A moment hierarchy for spins 1/2 on a cuboctahedron with capped triangles

All 20 sites have spin s = 1/2. H = Σ J Sᵢ·Sⱼ over 48 bonds:
J = 1 on the path 1–2–…–20, 1–13, 1–14, 2–4, 2–13, 2–14, 2–19, 3–19, 4–6, 4–11, 4–19, 5–11, 6–8, 6–11, 6–20, 7–20, 8–10, 8–15, 8–20, 9–15, 10–12, 10–13, 10–15, 11–13, 14–16, 14–17, 15–17, 17–19, 17–20, 18–20
It has 1,048,576 states and 48 site symmetries. Enclose its ground-state energy E₀.

Bounds are rounded outwards (lower ones down, upper ones up). Gaps and percentages come from the printed bounds.

Luttinger–Tisza. As a matrix, J + diag(μ) ⪰ 0 for μ = 1 on {1,3,5,7,9,12,16,18} and 2 on {2,4,6,8,10,11,13,14,15,17,19,20}. Then H + ½Σ μSᵢ² is a sum of squares, and E₀ ≥ −½Σ μ s(s+1) = −½(8×1×0.75 + 12×2×0.75) ≥ −12.0000. With s² instead, unentangled states have ⟨H⟩ ≥ −4.0000.

Or split H into solvable pieces and their symmetry images, and add up the minima. S(A) sums the spins on the sites A:
  0.5 S(1,2,13,14)² ≥ 0 [8 images]
Subtract the squares' s(s+1) terms, 16×0.75 = 12. So E₀ ≥ −12.

Singlets on 1–13, 2–4, 3–19, 5–11, 6–8, 7–20, 9–15, 10–12, 14–16, 17–18 give E₀ ≤ −10×0.75 = −7.5.

Matrix-product states of spin 0 keeping 10, 30, 100 and 252 multiplets (4 s) certify E₀ ≤ −8.5137, −8.6364, −8.6873 and −8.6880. From below, minimize ⟨H⟩ over moments that obey ⟨O†O⟩ ≥ 0 for O in a growing span of operators, and two commutator conditions that any ground state meets. Quadratics are Sᵢ·Sⱼ, Sᵢ×Sⱼ and the symmetric traceless tensors SᵢᵃSⱼᵇ. Gaps are relative to the best trial energy, −8.6880:
  the identity and the 20 spins, which is Luttinger–Tisza with the best μ (10 moments, <0.1 s): E₀ ≥ −12.0000, gap 38%
  + quadratics on the 48 bonds (91 moments, <0.1 s): E₀ ≥ −9.4900, gap 9.2%
  + quadratics on 144 pairs within distance 2 (348 moments, 0.7 s): E₀ ≥ −9.4602, gap 8.9%
  + quadratics on all 190 pairs (375 moments, 1 s): E₀ ≥ −9.4102, gap 8.3%
  + ⟨[H, Sᵢ·Sⱼ×Sₖ]⟩ = 0 (375 moments, 0.7 s): E₀ ≥ −9.3927, gap 8.1%
  + ⟨[O†, [H, O]]⟩ ≥ 0 (375 moments, 3 s): E₀ ≥ −9.2311, gap 6.3%
  + Sᵢ(Sⱼ·Sₖ) and Sᵢ·Sⱼ×Sₖ on connected sites (2133 moments, 17 s): E₀ ≥ −9.0007, gap 3.6%
So −0.45004 ≤ E₀/20 ≤ −0.43440. Entanglement gains at least −4 + 8.688 = 4.688, and the enclosure's width, 0.3127, is 6.7% of that.

The quadratics gain 2.5898 in reaching −9.4102. That bound falls to −9.4579 (2% of the gain lost) without Sᵢ·Sⱼ, falls to −9.4790 (3% of the gain lost) without Sᵢ×Sⱼ and falls to −9.4164 (under 1% of the gain lost) without the tensors.

Uncertified mean ⟨Sᵢ·Sⱼ⟩ in the last relaxation (trial state in brackets), for 160 of the 190 pairs:
  distance 1: −0.237 (−0.235) on 24 pairs like 1–2, −0.138 (−0.127) on 24 pairs like 2–4
  distance 2: 0.039 (0.030) on 12 pairs like 1–3, 0.037 (0.024) on 48 pairs like 1–4, 0.007 (0.003) on 24 pairs like 2–6, 0.038 (0.052) on 12 pairs like 2–11
  distance 3: −0.112 (−0.095) on 12 pairs like 1–5
  distance 4: −0.078 (−0.066) on 4 pairs like 1–7
The pieces' gap of 38% arises as the trial state's unrounded correlations give 0.5 S(1,2,13,14)² ≈ 0.41 against 0.

With ⟨H⟩ at most the trial energy, quadratics and commutators certify that in any ground state ⟨Sᵢ·Sⱼ⟩, averaged over the 24 pairs like 2–4, is in [−0.206, −0.053], out of [−0.75, 0.25]. Likewise S(S+1) ≤ 7.6, so the total spin is at most 2.